The vorticity at which a superconducting disc nucleates in a non-uniform field

The linearized Ginzburg–Landau operator H = (−i∇ − A)² − 16r² acts on the continuum disc r < 1, with ∂ψ/∂r = −2ψ at r = 1. The field is B = 10 − 8r², so A_φ = 5r − 2r³. Which angular factor e^(imφ) has the lowest level E, and what is E?

Bounds are rounded outwards (lower ones down, upper ones up). Gaps come from the printed numbers.

The enclosed flux is Φ = 5r² − 2r⁴ quanta, and sector m has the potential (m − Φ)²/r² − 16r². Since 0 ≤ Φ ≤ 3, any m < 0 or m > 3 has a higher potential everywhere than the nearer of those two, and can't be lowest. Put x = r² and write the radial function as r^|m| f(x). For f > 0 obeying the boundary conditions, a sector's lowest level lies within the range of Hf/f (Barta). When its numerator and denominator are expanded in x^j(1 − x)^(n − j), with n the larger degree, Hf/f is a weighted mean of the ratios of their coefficients. Numerical solutions suggest separating the sectors at −1.8.

m = 2: Hf = −4x f″ − 12f′ − (20 − 17x + 20x² − 4x³)f, with f′(1) = −2f(1).
  f = 32 − 47x + 42x² − 32x³ + 15x⁴ − 3x⁵, f′ = −47 + 84x − 96x² + 60x³ − 15x⁴,
  Hf/f = (−76 + 140x − 359x² + 982x³ − 1452x⁴ + 1123x⁵ − 479x⁶ + 120x⁷ − 12x⁸)/(32 − 47x + 42x² − 32x³ + 15x⁴ − 3x⁵).
The ratios are −76/32 ≈ −2.38, −468/209 ≈ −2.24, −1507/609 ≈ −2.47, −2488/1025 ≈ −2.43, −2347/1080 ≈ −2.17, −1401/724 ≈ −1.94, −575/300 ≈ −1.92, −149/70 ≈ −2.13, −13/7 ≈ −1.86, all below −1.8.

m = 0: Hf = −4x f″ − 4f′ + (9x − 20x² + 4x³)f, with f′(1) = −f(1).
  f = 4 + x − 2x², f′ = 1 − 4x,
  Hf/f = (−4 + 68x − 71x² − 22x³ + 44x⁴ − 8x⁵)/(4 + x − 2x²).
The ratios are −4/4 ≈ −1.00, 48/21 ≈ 2.29, 161/42 ≈ 3.83, 133/40 ≈ 3.33, 39/18 ≈ 2.17, 7/3 ≈ 2.33, all above −1.8.

m = 1: Hf = −4x f″ − 8f′ − (10 − 13x + 20x² − 4x³)f, with f′(1) = −(3/2)f(1).
  f = 46 − 49x + 43x² − 38x³ + 17x⁴ − 3x⁵, f′ = −49 + 86x − 114x² + 68x³ − 15x⁴,
  Hf/f = (−68 + 56x − 163x² + 743x³ − 1360x⁴ + 1183x⁵ − 531x⁶ + 128x⁷ − 12x⁸)/(46 − 49x + 43x² − 38x³ + 17x⁴ − 3x⁵).
The ratios are −68/46 ≈ −1.48, −488/319 ≈ −1.53, −1675/988 ≈ −1.70, −2867/1767 ≈ −1.62, −2890/1977 ≈ −1.46, −1935/1406 ≈ −1.38, −885/617 ≈ −1.43, −240/152 ≈ −1.58, −24/16 ≈ −1.50, all above −1.8.

m = 3: Hf = −4x f″ − 16f′ − (30 − 21x + 20x² − 4x³)f, with f′(1) = −(5/2)f(1).
  f = 14 − 25x + 21x² − 10x³ + 2x⁴, f′ = −25 + 42x − 30x² + 8x³,
  Hf/f = (−20 + 204x − 715x² + 1073x³ − 790x⁴ + 326x⁵ − 80x⁶ + 8x⁷)/(14 − 25x + 21x² − 10x³ + 2x⁴).
The ratios are −20/14 ≈ −1.43, 64/73 ≈ 0.88, 89/165 ≈ 0.54, −142/210 ≈ −0.68, −268/162 ≈ −1.65, −116/75 ≈ −1.55, 3/19 ≈ 0.16, 6/2 ≈ 3.00, all above −1.8.

So the ground state has m = 2. Polynomials fitted to flatten Hf/f about the numerical energies, checked exactly, for it and for m = 1, which lies about 0.614 higher:
degree | E ≥ | E ≤ | m = 1 level ≥ | ≤ | E's gap/splitting | seconds
3 | −3.5 | −1.1 | −2.3 | −0.9 | 3.9 | 0.008
4 | −2.37 | −1.92 | −1.62 | −1.43 | 0.73 | 0.009
6 | −2.141 | −2.129 | −1.5236 | −1.5172 | 0.020 | 0.02
8 | −2.13489 | −2.13470 | −1.520412 | −1.520331 | 3.1e-4 | 0.02
11 | −2.13479821 | −2.13479797 | −1.52037163 | −1.52037152 | 3.9e-7 | 0.04

The candidate sectors' lowest levels are about 2.085 (m = 0), −1.5204 (m = 1), −2.1348 (m = 2) and −0.106 (m = 3).

The lowest sector as B is scaled:
factor | m | lower | upper
0.3 | 0 | −3.9619 | −3.9618
0.55 | 1 | −3.3280 | −3.3279
0.85 | 1 | −2.4351 | −2.4350
1 | 2 | −2.1348 | −2.1347
1.1 | 2 | −1.9649 | −1.9648